Lower bounds from smaller clusters, for charges (+3, +1, −2, −1, −1) of masses (10, 10, 10, 2, 1) in a plane

Five point charges move in a continuous plane, with H = Σ pᵢ²/2mᵢ + Σᵢ<ⱼ qᵢqⱼ/rᵢⱼ and ħ = 1. Particles 1 to 5 have charges +3, +1, −2, −1, −1 and masses 10, 10, 10, 2, 1. E is the bottom of the spectrum, at zero total momentum. Labels such as 13 name groups of particles. Bound E by splitting H.

Bounds are rounded outwards (lower ones down, upper ones up). Gaps, and percentages of them, come from the printed numbers.

If H is split into pieces, E is at least the sum of their ground energies. An attraction −g/r with kinetic energy νk²/2, where the momentum k is conjugate to the separation, has the ground energy −2g²/ν. An isolated pair has ν = 1/mᵢ + 1/mⱼ:
attracting pairs | g | ν | energy alone
13 | 6 | 0.2 | −360
14 | 3 | 0.6 | −30
15 | 3 | 1.1 | −16.36
23 | 2 | 0.2 | −40
24 | 1 | 0.6 | −10/3
25 | 1 | 1.1 | −20/11

Drop the repulsions (12, 34, 35, 45) and divide each particle's kinetic energy equally among its attractions. Rounded down, the pairs get ν₁₃ = ν₂₃ = 1/12; ν₁₄ = ν₂₄ = 0.2833; ν₁₅ = ν₂₅ = 8/15, so E ≥ −2[36/(1/12) + 9/0.2833 + 9/(8/15) + 4/(1/12) + 1/0.2833 + 1/(8/15)] ≥ −1068.1. Better, particle 1 gives all to 13; 2 gives all to 23; 3 gives all to 13; 4 gives 0.75 to 14 and 0.25 to 24; 5 gives 0.75 to 15 and 0.25 to 25. Then ν₁₃ = 0.2; ν₁₄ = 0.375; ν₁₅ = 0.75; ν₂₃ = 0.1; ν₂₄ = 0.125; ν₂₅ = 0.25, and E ≥ −2[36/0.2 + 9/0.375 + 9/0.75 + 4/0.1 + 1/0.125 + 1/0.25] = −536.0.

At zero total momentum p₁ can be eliminated, and any combination Σcₙpₙ with cⱼ − cᵢ = 1 (and c₁ = 0) is conjugate to the separation of i and j. A semidefinite program picks
k₁₃ = 0.556p₂ + p₃ + 0.467p₄ + 0.486p₅, ν₁₃ = 0.1985
k₁₄ = 0.086p₂ + 0.024p₃ + p₄ + 0.072p₅, ν₁₄ = 0.441
k₁₅ = 0.028p₂ + 0.008p₃ + 0.022p₄ + p₅, ν₁₅ = 0.799
k₂₃ = −0.917p₂ + 0.083p₃ − 0.228p₄ − 0.247p₅, ν₂₃ = 0.1534
k₂₄ = −0.173p₂ − 0.004p₃ + 0.827p₄ − 0.018p₅, ν₂₄ = 0.1549
k₂₅ = −0.055p₂ − 0.001p₃ − 0.004p₄ + 0.945p₅, ν₂₅ = 0.27
To three decimals, Σνk² is 0.2p₂² + 0.2p₃² + 0.599p₄² + 1.099p₅² + 0.2p₂·p₃ + 0.2p₂·p₄ + 0.2p₂·p₅ + 0.2p₃·p₄ + 0.2p₃·p₅ + 0.199p₄·p₅, and twice the kinetic energy is 0.2p₂² + 0.2p₃² + 0.6p₄² + 1.1p₅² + 0.2p₂·p₃ + 0.2p₂·p₄ + 0.2p₂·p₅ + 0.2p₃·p₄ + 0.2p₃·p₅ + 0.2p₄·p₅. Unrounded, the latter minus the former is positive semidefinite. So E ≥ −2[36/0.1985 + 9/0.441 + 9/0.799 + 4/0.1534 + 1/0.1549 + 1/0.27] ≥ −498.6.

A triple can also keep part of a repulsion. Each takes a positive part of the kinetic form, which fixes its three ν (rounded here, with their shares of the isolated values; the rest of each is spent in triples that lack that pair). Its energy is at least inf (hφ)/φ for its Hamiltonian h and any φ > 0 (Barta). Here log φ is a polynomial of 255 terms in compactified distances, and Bernstein expansions verify the infimum. With optimized shares:
134: potential −2.58/r₁₃ − 2.07/r₁₄ + 2/r₃₄, with ν₁₃ = 0.08602 (43%), ν₁₄ = 0.15620 (26%), ν₃₄ = 0.11739 (20%). Its pair 13 alone would have −154.8, and the triple is above −155.87.
135: potential −0.96/r₁₃ − 2.13/r₁₅ + 2/r₃₅, with ν₁₃ = 0.03194 (16%), ν₁₅ = 0.23136 (21%), ν₃₅ = 0.21633 (20%). Its pair 13 alone would have −57.71, and the triple is above −58.21.
145: potential −0.3/r₁₄ − 0.48/r₁₅ + 0.47/r₄₅, with ν₁₄ = 0.1016 (17%), ν₁₅ = 0.2516 (23%), ν₄₅ = 0.2231 (15%). Its pair 15 alone would have −1.83, and the triple is above −1.87.
245: potential −0.34/r₂₄ − 0.58/r₂₅ + 0.53/r₄₅, with ν₂₄ = 0.1296 (22%), ν₂₅ = 0.3374 (31%), ν₄₅ = 0.1475 (9.8%). Its pair 25 alone would have −1.99, and the triple is above −2.03.
123: potential −2.46/r₁₃ − 2/r₂₃ + 2.07/r₁₂, with ν₁₃ = 0.08204 (41%), ν₂₃ = 0.10479 (52%), ν₁₂ = 0.05775 (29%). Its pair 13 alone would have −147.5, and the triple is above −148.44.
124: potential −0.63/r₁₄ − 0.66/r₂₄ + 0.72/r₁₂, with ν₁₄ = 0.2941 (49%), ν₂₄ = 0.3348 (56%), ν₁₂ = 0.0117 (5.9%). Its pair 14 alone would have −2.70, and the triple is above −3.54, by a smaller φ of 71 terms.
125: potential −0.39/r₁₅ − 0.42/r₂₅ + 0.21/r₁₂, with ν₁₅ = 0.3999 (36%), ν₂₅ = 0.4033 (37%), ν₁₂ = 0.0022 (1.1%). Its pair 25 alone would have −0.875, and the triple is above −1.60.
No attraction goes to 234 or 235. So E ≥ −155.87 − 58.21 − 1.87 − 2.03 − 148.44 − 3.54 − 1.60 ≥ −371.6.

From above, 300 correlated Gaussians give E ≤ −366.3, in ball arithmetic. Relative to that energy:
pieces | E ≥ | gap | seconds
pairs, equal shares | −1068.1 | 192% | –
pairs, tuned shares | −536.0 | 46% | –
pairs, mixed momenta | −498.6 | 36% | 0.09
triples | −371.6 | 1.4% | 390
Thus −371.6 ≤ E ≤ −366.3, from the row for triples. Triples close 96% of the gap that pairs leave.

The rest is uncertified. The triples' own trial energies add up to −369.0, so up to about 49% of their gap comes from bounding them, and the rest from the splitting. With the repulsions dropped, the best triples would give about −492. In the Gaussian state the repulsion is 8.64 (12), 12.5 (34), 6.56 (35) and 2.43 (45), or 23% of the pairs' gap of 132.3. Each triple's mean in that state exceeds its bound. The last column is the loss, relative to |E|, of the best splitting without that triple and its copies.
triple | mean | excess, over all copies | loss without it
134 | −154.70 | 1.17 | 7.1%
135 | −57.78 | 0.43 | 3.9%
145 | −1.28 | 0.59 | under 0.5%
245 | −1.30 | 0.73 | under 0.5%
123 | −147.09 | 1.35 | 13%
124 | −2.92 | 0.62 | 0.71%
125 | −1.30 | 0.30 | under 0.5%

The relaxations' optimal ⟨1/r⟩, beside the Gaussian state's:
pairs | coupling | pairs' optimum | triples' optimum | Gaussians
12 | +3 | dropped | 3.0 | 2.88
13 | −6 | 121 | 120 | 120
14 | −3 | 27.2 | 7.3 | 6.39
15 | −3 | 15.0 | 4.5 | 3.31
23 | −2 | 52.2 | 3.7 | 2.89
24 | −1 | 25.8 | 6.2 | 5.02
25 | −1 | 14.8 | 4.6 | 3.39
34 | +2 | dropped | 6.7 | 6.24
35 | +2 | dropped | 4.2 | 3.28
45 | +1 | dropped | 1.5 | 2.43